Relaxation rate of a birth–death process with saturating self-activation

A count n = 0, 1, 2, … rises by one at rate b(n) = 4 + 3n/(n + 1) (inflow + saturating self-activation) and falls by one at rate d(n) = 3n + 0.02n(n − 1)(n − 2) (decay + three-body loss). Bound the generator's gap Δ, with no cut-off on n.

Bounds are rounded outwards (lower ones down, upper ones up), and the constant B in Hardy's inequality is rounded up. Percentages come from the printed bounds.

For any observable f, the differences f(n+1) − f(n) decay under a tridiagonal matrix whose row n is −d(n), a(n) = b(n) + d(n+1), −b(n+1). Constants drop out, so its lowest level is Δ. A positive trial vector with successive ratios v(n) gives Chen's Barta-type bound Δ ≥ inf κ(n), κ = a(n) − d(n)/v(n−1) − b(n+1)v(n).
With v = 1, κ = (3n⁴ + 6n³ + 147n² + 444n + 150)/[50(n + 1)(n + 2)], and runs 1.5, 2.5, 2.87, 3.21, 3.62, 289/70, …. Its least value is at n = 0, so Δ ≥ 3/2.

From π(n+1)/π(n) = b(n)/d(n+1), the equilibrium π runs 0.200, 0.267, 0.245, 0.161, 0.081, 0.032, 0.010, 0.0026, …, with median 2. Hardy's inequality gives Δ ≥ 1/(4B), where B is the largest product of a tail's probability and the resistance Σ1/(πb) between it and the median. From the unrounded π, the largest on each side are 0.2004 × 1.927 for n ≤ 0 and 0.1261 × 1.673 for n ≥ 4. So Δ ≥ 1/(4 × 0.387) ≥ 0.645.

To force κ ≥ x, take p(n) = b(n+1)v(n) from the pivots p(n) = a(n) − x − b(n)d(n)/p(n−1):
n | b | d | a | p at x = 2.62, rounded down | at 2.64, up
0 | 4 | 0 | 7 | 4.38 | 4.36
1 | 5.5 | 3 | 11.5 | 5.11 | 5.08
2 | 6 | 6 | 15.12 | 5.45 | 5.4
3 | 6.25 | 9.12 | 18.73 | 5.65 | 5.54
4 | 6.4 | 12.48 | 22.6 | 5.84 | 5.55
5 | 6.5 | 16.2 | 26.9 | 6.24 | 5.29
6 | 46/7 | 20.4 | 1112/35 | 7.66 | 3.79
7 | 6.625 | 25.2 | 37.345 | – | −9.34
As p(6) ≥ b(7), continue with v = 1. Then κ(7 + j) − 2.62 ≥ (3j⁴ + 90j³ + 1024j² + 5273j + 10290)/[50(j + 8)(j + 9)] ≥ 0, so Δ ≥ 2.62. The pivot −9.34 shows that a finite block has a level at or below 2.64, so Δ ≤ 2.64.

The same two tests, with x optimized:
pivots kept | tail v | Δ ≥ | Δ ≤ | width over the best upper bound | seconds
2 | 1 | 2.11 | 4.61 | 95% | 0.1
3 | 1 | 2.38 | 3.58 | 46% | 0.1
5 | 1 | 2.588 | 2.80 | 8.1% | 0.1
6 | 1 | 2.617 | 2.685 | 2.6% | 0.1
8 | 1 | 2.62932 | 2.6332 | 0.15% | 0.1
9 | 1 | 2.62984 | 2.63050 | 0.025% | 0.1
11 | 1 | 2.62994 | 2.62996 | <0.001% | 0.1

So 2.62994 ≤ Δ ≤ 2.62996, a width of under 0.001% of the upper bound. Hardy reaches 25% of that bound, and v = 1 reaches 57%. The test function n has ⟨b⟩/Var n ≈ 5.56/2.06, about 1.03 times that bound (uncertified).